Weighted cluster bounds for the spinless t–V model on a two-dimensional net with triangles, hexagons and four sites per cell at n = 1/2

Spinless fermions move on an infinite two-dimensional lattice with sites A, B, C and D in each cell. Each cell's bonds, with the far end's cell offset in brackets, are of five types:
  α: A–C
  β: A–D, C–D
  γ: A–B(0,1), B–C(1,1)
  δ: C–A(0,1)
  ζ: B–B(1,1)
Coordination numbers are 4 for A, B and C, and 2 for D.

  H = Σ_bonds [−t T_ij + V q_i q_j],

with T_ij = c†_i c_j + h.c. and q_i = n_i − ½. Here t = 1 and V = 1.5. There are n = 1/2 fermions per site, or 2 per cell, and e is the ground-state energy per site. How well do clusters of 2 to 14 sites bound e from below?

Bounds are rounded outwards (lower ones down, upper ones up). Unless stated otherwise, gaps and percentages come from the printed numbers.

Single bonds. First write H as a sum of two-site operators h.
  α, 1 per cell (1 = A, 2 = C): h = −T_12 + 1.5 q_1 q_2. With N = 0 to 2 fermions the lowest levels are 0.375, −1.375 and 0.375.
  β, 2 per cell (1 = A, 2 = D): the same h as α.
  γ, 2 per cell (1 = A, 2 = B): the same h as α.
  δ, 1 per cell (1 = C, 2 = A): the same h as α.
  ζ, 1 per cell (1 = B, 2 = B): the same h as α.
The minima add, so e ≥ [−1.375 + 2 × (−1.375) + 2 × (−1.375) − 1.375 − 1.375]/4 ≥ −2.4063.

Upper bounds come from trial states. Uncorrelated sites, filled at random, have energy 0. A Hartree–Fock state in a doubled cell (densities that differ by up to 0.54 on equivalent sites) gives e ≤ −0.9492. Separate strips holding 19/21 of the bonds, in matrix-product states of bond dimension 50, give e ≤ −0.9131. A gap is the distance from a lower bound to −0.9492, relative to the energy 0.9492 gained over the uncorrelated sites.

Anderson's clusters. Averaging a ground state over the lattice's symmetries keeps its energy and gives equivalent terms equal means. The equivalent sites are A ~ C. So if a cluster operator h has the same total coefficient, for each type of term, as one cell of H − μ Σ q_i, then 4e = ⟨h⟩, which is at least the lowest level λ of h over all sectors of particle number. Each bound has its own best μ, and a cluster's means refer to a mixture of the lowest states of h with the right density. Several clusters (I, II, …) may share h, and then their λ add. In equal sharing, each of them counts once for every symmetric copy that it has per cell. The table gives the lower bound on e when each total is shared equally, and when the shares are optimized. Sites are named by position, so B10 is site B of cell (1,0).
row | sites | shape | bonds | largest sector | equal weights | optimized | gap | seconds
(a) | A00 C00 D00; B00 A10 B11; C00 D00 A01 | triangle; path; path | 1α 2β; 1γ 1ζ; 1β 1δ | 3 | −1.6198 | −1.5201 | 60% | 0.1
(b) | A00 C00 D00 B01; B01 C10 A11 B12 | triangle, one dangling site; path | 1α 2β 1γ; 1γ 1δ 1ζ | 6 | −1.5154 | −1.3746 | 45% | <0.1
(c) | A00 C00 D00 A01 B01; B00 A10 C10 D10 B11 | triangle, two dangling sites; triangle, two dangling sites | 1α 2β 1γ 1δ; 1α 2β 1γ 1ζ | 10 | −1.4674 | −1.3516 | 42% | 0.1
(d) | B00 A11 C11 D11 A12; B00 A10 B11 B22 C22 | triangle, two dangling sites; star | 1α 2β 1γ 1δ; 2γ 2ζ | 10 | −1.2219 | −1.1063 | 17% | 0.1
(e) | B00 A10 C10 D10 A11 B11 | triangle, three dangling sites | 1α 2β 1γ 1δ 1ζ | 20 | −1.3619 | −1.3487 | 42% | 0.1
(f) | B01 C10 A11 C11 D11 B12 | triangle, three dangling sites | 1α 2β 1γ 1δ 1ζ | 20 | −1.3277 | −1.2121 | 28% | 0.1
(g) | B00 A10 C10 D10 A11 B11 C11 | triangle, 6-ring | 2α 2β 2γ 1δ 1ζ | 35 | −1.3304 | −1.3042 | 37% | 0.2
(h) | B00 B01 A11 C11 D11 A12 B12 | triangle, four dangling sites | 1α 2β 2γ 1δ 1ζ | 35 | −1.2803 | −1.2156 | 28% | 0.2
(i) | B00 A10 C10 D10 A11 B11 C11 D11 | two triangles, 6-ring | 2α 4β 2γ 1δ 1ζ | 70 | −1.2557 | −1.2535 | 32% | 0.1
(j) | B00 B01 C10 A11 C11 D11 A12 B12 | triangle, five dangling sites | 1α 2β 2γ 2δ 1ζ | 70 | −1.2368 | −1.1925 | 26% | 0.2
(k) | A00 B01 A11 C11 D11 A12 B12 C12 D12 | two triangles, 6-ring, one dangling site | 2α 4β 3γ 1δ 1ζ | 126 | −1.2215 | −1.1744 | 24% | 0.2
(l) | B00 B02 A11 C11 D11 A12 C12 D12 B13 | two triangles, three dangling sites | 2α 4β 2γ 1δ 1ζ | 126 | −1.2910 | −1.1725 | 24% | 0.3
(m) | A00 B01 A11 C11 D11 A12 B12 C12 D12 C23 | two triangles, 6-ring, two dangling sites | 2α 4β 4γ 1δ 1ζ | 252 | −1.2384 | −1.1688 | 23% | 0.4
(n) | B00 B01 C10 A11 C11 D11 A12 B12 B23 C23 | triangle, seven dangling sites | 1α 2β 3γ 2δ 2ζ | 252 | −1.1214 | −1.0658 | 12% | 0.7
(o) | A00 B00 C00 D00 B01 A11 C11 D11 A12 B12 C12 D12 | three triangles, 6-ring, one dangling site | 3α 6β 4γ 1δ 1ζ | 924 | −1.2261 | −1.1355 | 20% | 2
(p) | B00 B01 C10 A11 C11 D11 A12 B12 C12 D12 A13 B13 | two triangles, 6-ring, four dangling sites | 2α 4β 4γ 3δ 1ζ | 924 | −1.2283 | −1.1391 | 20% | 1
(q) | B00 A10 C10 D10 A11 B11 C11 D11 B12 C21 A22 C22 D22 B23 | three triangles, 6-ring, two 8-rings, one dangling site | 3α 6β 5γ 2δ 2ζ | 3432 | −1.1940 | −1.1272 | 19% | 15
(r) | B00 B01 C10 A11 C11 D11 A12 B12 C12 D12 A13 B13 B23 C23 | two triangles, 6-ring, six dangling sites | 2α 4β 5γ 3δ 2ζ | 3432 | −1.1111 | −1.0488 | 10% | 15
With equal weights (e), (f), (g), (h), (i), (j), (l), (m), (o), (p) and (q) each lose to some smaller cluster. Optimized, (d) with 5 sites beats every equal-weight row. At equal size, optimized (h) beats (g), (j) beats (i), (l) beats (k), (n) beats (m) and (r) beats (q) despite having fewer bonds.

Number the sites as listed, from 1. Row (a) has bonds α 12, β 13 23 in I, γ 23, ζ 13 in II and β 12, δ 13 in III. Its optimized weights, at μ = 0.57, round to
  h on I = −T_12 − 1.45(T_13 + T_23)/2 + 1.5 q_1 q_2 + 2.88(q_1 q_3 + q_2 q_3)/2 − 2.03(q_1 + q_2)/2 − 0.51 q_3.
  h on II = −2 T_23 − T_13 + 3 q_2 q_3 + 1.5 q_1 q_3 − 0.18 q_2 − 0.05 q_1 − 0.52 q_3.
  h on III = −0.55 T_12 − T_13 + 0.12 q_1 q_2 + 1.5 q_1 q_3 + 0.57 q_1 + 0.5 q_3 − 0.06 q_2.
With 0, 1, 2, … fermions the lowest levels are about 2.36, −1.633, −1.630, −0.18 on I; 1.50, −2.974, −2.974, 0.75 on II; −0.10, −1.472, −1.477, 0.91 on III. The proved minima give e ≥ [−1.6333 − 2.9744 − 1.4766]/4 ≥ −1.5211. A separate certificate, not shown, has less rounded coefficients, and its own minima over all particle numbers give −1.5201.

Row (b) has bonds α 12, β 13 23, γ 14 in I and γ 34, δ 23, ζ 14 in II. Its optimized weights, at μ = 1.03, round to
  h on I = −T_12 − 1.13 T_13 − 0.87 T_23 − 0.11 T_14 + 1.5 q_1 q_2 + 1.77 q_1 q_3 + 1.23 q_2 q_3 + 1.36 q_1 q_4 − 0.6 q_1 − 0.69 q_2 + 0.27 q_4 − 1.03 q_3.
  h on II = −1.89 T_34 − T_23 − T_14 + 1.64 q_3 q_4 + 1.5 q_2 q_3 + 1.5 q_1 q_4 − 0.42 q_2 − 0.35 q_3 − 0.62 q_1 − 0.68 q_4.
The levels are about 2.49, −2.079, −2.083, −2.087, 0.44 on I; 2.19, −2.12, −3.416, −3.16, 0.12 on II. The proved minima give e ≥ [−2.0871 − 3.4162]/4 ≥ −1.3759. A separate certificate with less rounded coefficients gives −1.3746.

Row (d) has bonds α 23, β 24 34, γ 13, δ 35 in I and γ 23 35, ζ 13 34 in II. In its certificate, at μ = 0.48, h is the sum over rows of the coefficient times the average of the operators.
operators | equal share | mean at equal shares (uncertified) | optimized coefficient, rounded
T_ij on β bonds, total −2:
  I: T_24 | 1/2 | 0.92 | −0.22
  I: T_34 | 1/2 | 0.33 | −1.78
T_ij on γ bonds, total −2:
  I: T_13 | 1/2 | 0.59 | −0.76
  II: T_23, T_35 | 1/2 | 0.44 | −1.24
q_i q_j on β bonds, total 3:
  I: q_2 q_4 | 1/2 | −0.21 | 1.34
  I: q_3 q_4 | 1/2 | −0.02 | 1.66
q_i q_j on γ bonds, total 3:
  I: q_1 q_3 | 1/2 | −0.14 | 2.72
  II: q_2 q_3, q_3 q_5 | 1/2 | −0.15 | 0.28
q_i on A and C, total −0.96:
  I: q_2 | 1/4 | −0.04 | −0.28
  I: q_3 | 1/4 | −0.14 | −0.72
  I: q_5 | 1/4 | 0.36 | 0.02
  II: q_2, q_5 | 1/4 | −0.24 | 0.02
q_i on B, total −0.48:
  I: q_1 | 2/5 | 0.36 | −0.08
  II: q_1, q_4 | 2/5 | −0.24 | −0.12
  II: q_3 | 1/5 | 0.14 | −0.28
The terms that leave no choice add −T_23 − T_35 + 1.5 q_2 q_3 + 1.5 q_3 q_5 − 0.48 q_4 on I; −(T_13 + T_34)/2 + 1.5(q_1 q_3 + q_3 q_4)/2 on II.
The levels are about 2.95, −2.90, −3.140, −3.138, −3.134, 1.41 on I; 0.63, −1.285, −1.258, −1.287, −1.288, 0.25 on II. The proved minima give e ≥ [−3.1397 − 1.2878]/4 ≥ −1.1069. A separate certificate with less rounded coefficients gives −1.1063. Equal weights let ⟨q_1⟩ in I exceed ⟨q_1⟩ in II by 0.60, and the optimum brings both to about 0.03.

Reweighting (d) gains 0.1156, or 42% of its gap at equal weights. By the unrounded bounds of separate runs, reweighting only T_ij gives 72% of that gain, only q_i q_j gives 63% and only q_i gives 17%. Reweighting all but T_ij gives 75%, all but q_i q_j gives 92% and all but q_i gives 82%.

The gap 0.1571 of (d) splits among the terms of H by the difference of their uncertified means:
term | coefficient per site | mean in the bound | in the best trial state | part of the gap
T_ij on α bonds | −0.25 | 0.2429 | 0.1815 | 0.015
T_ij on β bonds | −0.5 | 0.6097 | 0.5615 | 0.024
T_ij on γ bonds | −0.5 | 0.4822 | 0.3988 | 0.042
T_ij on δ bonds | −0.25 | 0.4864 | 0.4356 | 0.013
T_ij on ζ bonds | −0.25 | 0.4747 | 0.3556 | 0.030
q_i q_j on α bonds | 0.375 | 0.0151 | 0.0263 | 0.004
q_i q_j on β bonds | 0.75 | −0.1294 | −0.1243 | 0.004
q_i q_j on γ bonds | 0.75 | −0.1139 | −0.0942 | 0.015
q_i q_j on δ bonds | 0.375 | −0.1076 | −0.0879 | 0.007
q_i q_j on ζ bonds | 0.375 | −0.1125 | −0.1040 | 0.003

Result: −1.0488 ≤ e ≤ −0.9492, a gap of 10%. The lower bound comes from row (r), by a separate certificate that is not shown.